Tangent bounds for a 2D quantum dot with 8 electrons (7 up, 1 down) at coupling 2

In the 2D continuum and in oscillator units, 8 electrons (7 up, 1 down) have H = Σ (pᵢ² + rᵢ²)/2 + Σ 2/rᵢⱼ, with 28 pairs. Bound the lowest energy E.

Final and intermediate bounds are rounded outwards (lower ones down, upper ones up), with their coefficients rounded in the safe direction. Gaps come from the printed bounds.

1. No repulsion. The shells hold 1, 2, 3, 1 up and 1 down, with eleven quanta in all, so E ≥ 11 + 8 = 19.

2. One tangent. 1/r is convex in r², so 1/r ≥ 3/(2d) − r²/(2d³) for any d > 0, which leaves a solvable oscillator. The sum of rᵢⱼ² is the particle number times the sum of squared distances from the centre of mass, so only the relative modes soften, to a frequency Ω. Here Ω² = 1 − 16/d³ and the constant is 84/d. Filling shells, the relative modes give at least 18Ω. At and near the optimized d:
d = 2.6: Ω = √(1 − 16/2.6³) ≥ 0.2994 and E ≥ 1 + 18·0.2994 + 84/2.6 ≥ 38.69
d = 2.9: Ω = √(1 − 16/2.9³) ≥ 0.5864 and E ≥ 1 + 18·0.5864 + 84/2.9 ≥ 40.52
d = 3.7: Ω = √(1 − 16/3.7³) ≥ 0.8271 and E ≥ 1 + 18·0.8271 + 84/3.7 ≥ 38.59

3. A tangent for each kind of pair. Take d = 2.6 for the seven ↑↓ pairs and 3 for the 21 ↑↑ pairs.
The ↑ and ↓ clouds oscillate against each other at √(1 − 16/2.6³) ≥ 0.2994.
Within ↑ there are at least 17 quanta with zero-point motion, at √(1 − 14/3³ − 2/2.6³) ≥ 0.6063.
E ≥ 1 + 0.2994 + 17·0.6063 + 21/2.6 + 63/3 ≥ 40.68.

4. A determinant. Fill the unit oscillator's orbitals, labelled by right and left circular quanta: (0,0) (1,0) (0,1) (2,0) (1,1) (0,2) (3,0) for spin up; (0,0) for spin down. The pair distribution follows from the form factors ⟨a|e^(ik·r)|b⟩, quoted without e^(−x/2), where x = k²/2. Each mode contributes the Laguerre polynomial Lₙ(y) on the diagonal, and the squared modulus (m!/n!)y^(n−m)[Lₘ^(n−m)(y)]² between m < n quanta, with y = x/2.
The diagonal form factors sum to 8 − 11x/2 + 7x²/8 − x³/48, whose square is 64 − 88x + 177x²/4 − 239x³/24 + 191x⁴/192 − 7x⁵/192 + x⁶/2304.
Exchange removes the sum of all squared moduli, 7 + 19x²/4 − x³ + 47x⁴/192 + x⁵/192 + x⁶/2304 (spin up) and 1 (spin down).
Halving the rest, Σ⟨e^(ik·rᵢⱼ)⟩ = (28 − 44x + 79x²/4 − 215x³/48 + 3x⁴/8 − x⁵/48)e^(−x). By Fourier transformation, xʲe^(−x) adds to ⟨rˢ⟩ the Gaussian's value times (−s/2)(1 − s/2)…(j − 1 − s/2).
In Σ⟨1/rᵢⱼ⟩ the powers of x count as 1, 1/2, 3/4, 15/8, … times √(π/2), which gives (28 − 22 + 237/16 − 1075/128 + 315/128 − 315/512)·√(π/2) ≤ 17.872.
No particle can lose a quantum, so the centre of mass is in its ground state, and the relative motion has the oscillator energy 11 + 7 = 18, half of it kinetic.

5. The upper bound. Stretching only the relative coordinates by t gives ⟨H⟩ ≤ 1 + 9/t² + 9t² + 35.744/t. At t = 1.4, E ≤ 48.77.

Result: 40.68 ≤ E ≤ 48.77. Relative to the trial energy's rise above step 1, 29.77, the gaps are 27.7% (one tangent) and 27.2% (tangents by spin). The trial state's pairs have an rms distance of 1.4·√(8·18/28) ≈ 3.17 and a mean 1/r of 0.456, where step 2's tangent at d = 2.9 credits them with 0.311.

The single tangent and the same determinant at other couplings, with gaps relative to the upper bound's rise above 19:
Coupling 0.4: 23.779 ≤ 1 + 18·√(1 − 3.2/2.4³) + 16.8/2.4 ≤ E ≤ 1 + 9(1.1² + 1/1.1²) + 7.1488/1.1 ≤ 25.827, a gap of 30.0%
Coupling 1.2: 32.549 ≤ 1 + 18·√(1 − 9.6/2.7³) + 50.4/2.7 ≤ E ≤ 1 + 9(1.26² + 1/1.26²) + 21.4464/1.26 ≤ 37.979, a gap of 28.6%
Coupling 3: 49.68 ≤ 1 + 18·√(1 − 24/3.2³) + 126/3.2 ≤ E ≤ 1 + 9(1.54² + 1/1.54²) + 53.616/1.54 ≤ 60.96, a gap of 26.9%
Coupling 5: 66.13 ≤ 1 + 18·√(1 − 40/3.6³) + 210/3.6 ≤ E ≤ 1 + 9(1.77² + 1/1.77²) + 89.36/1.77 ≤ 82.56, a gap of 25.8%
Coupling 10: 100.89 ≤ 1 + 18·√(1 − 80/4.4³) + 420/4.4 ≤ E ≤ 1 + 9(2.2² + 1/2.2²) + 178.72/2.2 ≤ 127.66, a gap of 24.6%

Second case. 8 electrons (7 up, 1 down) have H = Σ (pᵢ² + rᵢ²)/2 + Σ 1/(4rᵢⱼ), with 28 pairs.

1. No repulsion. As in the last case.

2. One tangent. Here Ω² = 1 − 2/d³ and the constant is 10.5/d. Filling shells, the relative modes give at least 18Ω. At and near the optimized d:
d = 2.1: Ω = √(1 − 2/2.1³) ≥ 0.8854 and E ≥ 1 + 18·0.8854 + 10.5/2.1 ≥ 21.937
d = 2.4: Ω = √(1 − 2/2.4³) ≥ 0.9248 and E ≥ 1 + 18·0.9248 + 10.5/2.4 ≥ 22.021
d = 3: Ω = √(1 − 2/3³) ≥ 0.9622 and E ≥ 1 + 18·0.9622 + 10.5/3 ≥ 21.819

3. A tangent for each kind of pair. Take d = 2 for the seven ↑↓ pairs and 2.5 for the 21 ↑↑ pairs.
The ↑ and ↓ clouds oscillate against each other at √(1 − 2/2³) ≥ 0.8660.
Within ↑ there are at least 17 quanta with zero-point motion, at √(1 − 1.75/2.5³ − 0.25/2³) ≥ 0.9256.
E ≥ 1 + 0.8660 + 17·0.9256 + 2.625/2 + 7.875/2.5 ≥ 22.063.

4. A determinant. As in the last case.

5. The upper bound. Stretching only the relative coordinates by t gives ⟨H⟩ ≤ 1 + 9/t² + 9t² + 4.468/t. At t = 1.06, E ≤ 23.338.

Result: 22.063 ≤ E ≤ 23.338. Relative to the trial energy's rise above step 1, 4.338, the gaps are 30.4% (one tangent) and 29.4% (tangents by spin). The trial state's pairs have an rms distance of 1.06·√(8·18/28) ≈ 2.40 and a mean 1/r of 0.602, where step 2's tangent at d = 2.4 credits them with 0.417.

The single tangent and the same determinant at other couplings, with gaps relative to the upper bound's rise above 19:
Coupling 0.05: 19.6146 ≤ 1 + 18·√(1 − 0.4/2.3³) + 2.1/2.3 ≤ E ≤ 1 + 9(1.012² + 1/1.012²) + 0.8936/1.012 ≤ 19.8882, a gap of 30.8%
Coupling 0.15: 20.8284 ≤ 1 + 18·√(1 − 1.2/2.3³) + 6.3/2.3 ≤ E ≤ 1 + 9(1.04² + 1/1.04²) + 2.6808/1.04 ≤ 21.6331, a gap of 30.6%
Coupling 0.375: 23.490 ≤ 1 + 18·√(1 − 3/2.4³) + 15.75/2.4 ≤ E ≤ 1 + 9(1.09² + 1/1.09²) + 6.702/1.09 ≤ 25.417, a gap of 30.0%
Coupling 0.625: 26.343 ≤ 1 + 18·√(1 − 5/2.5³) + 26.25/2.5 ≤ E ≤ 1 + 9(1.14² + 1/1.14²) + 11.17/1.14 ≤ 29.420, a gap of 29.5%
Coupling 1.25: 33.069 ≤ 1 + 18·√(1 − 10/2.7³) + 52.5/2.7 ≤ E ≤ 1 + 9(1.27² + 1/1.27²) + 22.34/1.27 ≤ 38.687, a gap of 28.5%